Closed-form bounds for an acyclic C₁₄H₁₆ non-Kekulé diradical in the Hubbard model

The molecule is C₁₄H₁₆, with the SMILES [CH2]C(=C)C(=C)C=C(C=CC=C)C([CH2])=C. Its 14 carbons, numbered in that order, have one π orbital each, and the 13 bonds are 1–2–3, 4–5, 6–7–8–9–10–11, 12–13, 2–4, 4–6, 7–12 and 12–14. The Hamiltonian is H = −t Σ hᵢⱼ + U Σ nᵢ↑nᵢ↓, where hᵢⱼ = Σσ (c†ᵢσ cⱼσ + h.c.) hops along a bond. Here t = 1 and U = 4, so energies are in units of t.

We bracket E₀, the lowest energy of this finite lattice model with 14 π electrons, from the bond graph and its spectrum. Working figures are rounded, while bounds come from interval arithmetic.

Bounds are rounded outwards (lower ones down, upper ones up), and working figures to the nearest. Gaps and percentages come from the printed bounds, and a percentage after “at least” is rounded down.

The graph is bipartite, with the eight atoms 1, 3, 4, 7, 9, 11, 13 and 14 on one sublattice and six on the other, so by Lieb's theorem the ground state has spin 1. Its adjacency matrix A has two zero eigenvalues, and the others are ±x, where y = x² solves y⁶ − 13y⁵ + 62y⁴ − 134y³ + 131y² − 50y + 4 = 0. So x = 2.2130, 1.8948, 1.5703, 1.1165, 0.8326 and 0.3267. Dropping the repulsion gives E₀ ≥ −2Σx ≥ −15.908.

Langer and Mattis's bound splits H − 14 by spin, into two copies of Tσ + Σsᵢ(nᵢσ − ½), where Tσ is one spin's hopping and sᵢ = 2nᵢ,−σ − 1 = ±1 is conserved. With s the diagonal matrix of those signs, each is at least −½tr√(A² + 1 − (As + sA)). Changing sign on one sublattice reverses only the last term, so by concavity it can be dropped:
E₀ ≥ 14 − tr√(A² + 1) ≈ 14 − 2(2.4284 + 2.1425 + 1.8617 + 1.4989 + 1.3012 + 1.0520) − 2×1 = −8.5694, and the certified bound is E₀ ≥ −8.570.

Counting closed walks avoids the eigenvalues. From tr A² = 26, Jensen's inequality gives E₀ ≥ 14 − 14√(13/7 + 1) ≥ −9.665. The graph has 13 bonds, 16 two-bond paths, 16 three-bond paths and four three-armed stars, so tr A⁴ = 2×13 + 4×16 = 90 and tr A⁶ = 2×13 + 12×16 + 6×16 + 12×4 = 362. The Gauss rule with these moments of y = x² has nodes at the roots of 73y² − 341y + 164, 0.5444 and 4.1269, with weights 8.8698 and 5.1302. It can only overestimate √(y + 1), whose fourth derivative is negative, so E₀ ≥ −8.639, which recovers 94% of the 1.095 that Jensen lost.

For upper bounds, let the two spins fill the negative levels of −A with opposite staggered potentials ±Δ. At Δ = 1.6, with ω = √(x² + Δ²), each eigenvalue ±x contributes −x²/ω to the hopping energy and Δ/ω to the total staggered moment.

x | eigenvalues | ω | x²/ω | Δ/ω
2.2130 | 2 | 2.731 | 1.793 | 0.586
1.8948 | 2 | 2.480 | 1.448 | 0.645
1.5703 | 2 | 2.242 | 1.100 | 0.714
1.1165 | 2 | 1.951 | 0.639 | 0.820
0.8326 | 2 | 1.804 | 0.384 | 0.887
0.3267 | 2 | 1.633 | 0.065 | 0.980
0.0000 | 2 | 1.600 | 0.000 | 1.000

The hopping energy is −10.858, and the moment per atom is m = 0.8046. Each atom's double occupancy is (1 − mᵢ²)/4, and uneven moments only lower the total, so this spin-density wave's repulsion is at most 14(1 − m²) ≈ 4.937, and E₀ ≤ −5.921. A self-consistent unrestricted determinant reaches −6.009, with |n↑ − n↓| = 0.89 (1, 3, 13, 14), 0.88 (5, 11), 0.78 (6), 0.77 (8, 9), 0.76 (10), 0.69 (7) and 0.68 (2, 4, 12) on the atoms in brackets.

A product of singlets puts the two-electron ground state on 2–3, 4–5, 6–7, 8–9, 10–11 and 12–14 (2 − √8 = −0.8284 each), and leaves one electron on each of atoms 1 and 13. The other seven bonds average to zero, so E₀ ≤ −4.970.

With the unrestricted determinant, −8.570 ≤ E₀ ≤ −6.009, a gap of 43% of that state's binding energy from separate atoms. A matrix-product state of bond dimension 200 reaches −7.268, so at least 49% of that gap is on the upper side. Redoing the closed-form constructions at other U gives:

U | E₀ ≥ | ≤ spin-density wave | ≤ product of singlets | gap to the best of these
0.5 | −14.512 | −14.204 | −10.593 | 2.2%
1 | −13.307 | −12.539 | −9.369 | 6.1%
2 | −11.337 | −9.586 | −7.416 | 18%
8 | −5.529 | −3.170 | −2.832 | 74%
16 | −3.094 | −1.614 | −1.477 | 92%